Quantum energy of a crystal with the corner-linked octahedra structure at T = 1/4

An infinite crystal has lattice vectors (2, 0, 0), (0, 2, 0) and (0, 0, 2), with A of mass 3 at (0, 0, 0) and B of mass 1 at (1, 0, 0), (0, 1, 0), (0, 0, 1). Each pair along a unit vector n has energy ½κ(n·(u − u′))² in its displacements, with κ = 3 at distance 1 and κ = 1 at distance √2. With ħ and Boltzmann's constant 1, bound W, the excess of the quantum over the classical mean energy per mode.

Bounds are rounded outwards (lower ones down, upper ones up), and the gaps between them come from the printed numbers.

W is the mean of g = T(y coth y − 1), y = 2√x, over the eigenvalues x = ω² of D, the matrix of force constants with each row divided by the mass of its site. As a sum of 2Tx/(x + ν²) over Matsubara frequencies ν, g(x) has derivatives of alternating sign. Since (a − b)² ≤ 2a² + 2b² for each spring, x is at most twice the highest ω² of one atom with the rest clamped, so x ≤ 20.

Site A has six springs of 3 to mass 1, so its own block of D has eigenvalues 2, 2, 2 and it adds to tr D² 3×2² + 6×3 = 30.
Each of the three sites B has two springs of 3 to mass 3 and eight springs of 1 to mass 1, so its own block of D has eigenvalues 2, 2, 10 and it adds to tr D² 2×2² + 10² + 2×3 + 8×1 = 122.

For k = 0, 1, …, the moments mₖ = ⟨xᵏ⟩ begin 1, 4, 33, 693/2, 3897, 44989, 8437855/16, 50034695/8. The means of (20 − x)xᵏ begin 16, 47, 627/2, 3033, 32951, 5958625/16.

A Gauss, Radau or Lobatto rule replaces the spectrum by a few weighted nodes with the same moments up to order K, fixing none, one or both ends of x's range as nodes. The others are the roots of a polynomial that is orthogonal under the weight which vanishes at those ends. The rule integrates a Hermite interpolant of g, whose remainder has one sign, so rules with a node at 0 give lower bounds and the others upper bounds.
K = 1: Lobatto gives (4/5) g(0) + (1/5) g(20), so W ≥ 0.397.
   Gauss gives g(4), so W ≤ 0.751.
K = 2: Radau gives (17/33) g(0) + (16/33) g(33/4), so W ≥ 0.575.
   Radau gives (256/273) g(47/16) + (17/273) g(20) ≈ 0.571 + 0.124, so W ≤ 0.695.
K = 3: Lobatto gives 0.4477 g(0) + 0.5286 g(627/94) + 0.02370 g(20) ≈ 0 + 0.5505 + 0.0471, so W ≥ 0.597.
   Gauss, from the roots of 34x² − 429x + 594, gives 0.7443 g(1.583) + 0.25571 g(11.034) ≈ 0.2883 + 0.3608, so W ≤ 0.650.
K = 4: Radau, from the roots of 132x² − 1846x + 3795, gives (767/3795) g(0) + 0.5749 g(2.504) + 0.22302 g(11.481) ≈ 0 + 0.3128 + 0.3221, so W ≥ 0.634.
   Radau, from the roots of 11228x² − 135174x + 177075, gives 0.7269 g(1.496) + 0.2696 g(10.54) + 0.003513 g(20) ≈ 0.270 + 0.370 + 0.007, so W ≤ 0.647.
K = 5: Lobatto, from the roots of 177075x² − 2391406x + 4524198, gives 0.1713 g(0) + 0.593456 g(2.27514) + 0.234223 g(11.2299) + 0.0009752 g(20) ≈ 0 + 0.301359 + 0.333898 + 0.001937, so W ≥ 0.6371.
   Gauss, from the roots of 13806x³ − 254536x² + 1172418x − 1073763, gives 0.631064 g(1.2154) + 0.175645 g(5.424) + 0.193291 g(11.797) ≈ 0.1987 + 0.1607 + 0.2836, so W ≤ 0.6430.

Gaps are relative to the last row's midpoint, W ≈ 0.641, and some odd K are skipped.
K | W ≥ | W ≤ | gap/W
6 | 0.6396 | 0.6422 | 0.41%
7 | 0.6399 | 0.6410 | 0.17%
8 | 0.64050 | 0.64091 | 0.064%
10 | 0.640683 | 0.640767 | 0.013%
12 | 0.640711 | 0.640725 | 0.0022%
These rules and 12 exact moments took 1 s. The Wigner–Kirkwood series begins 4/3 − 44/15 + 176/15 − 27712/525 ≈ −42.65, with growing terms. Over a range of T, K = 8 gives:
T | W ≥ | W ≤
1 | 0.296461 | 0.296462
1/2 | 0.475079 | 0.475082
1/4 | 0.64050 | 0.64091
1/8 | 0.7500 | 0.7544
1/16 | 0.8073 | 0.8165

Taking diagonal elements on A alone, with moments 1, 2, 10, 92, 1006, 11426, …, bounds its kinetic energy per coordinate: 0.3279028 ≤ ⟨p²/2m⟩ ≤ 0.3279048, where classically it is 1/8.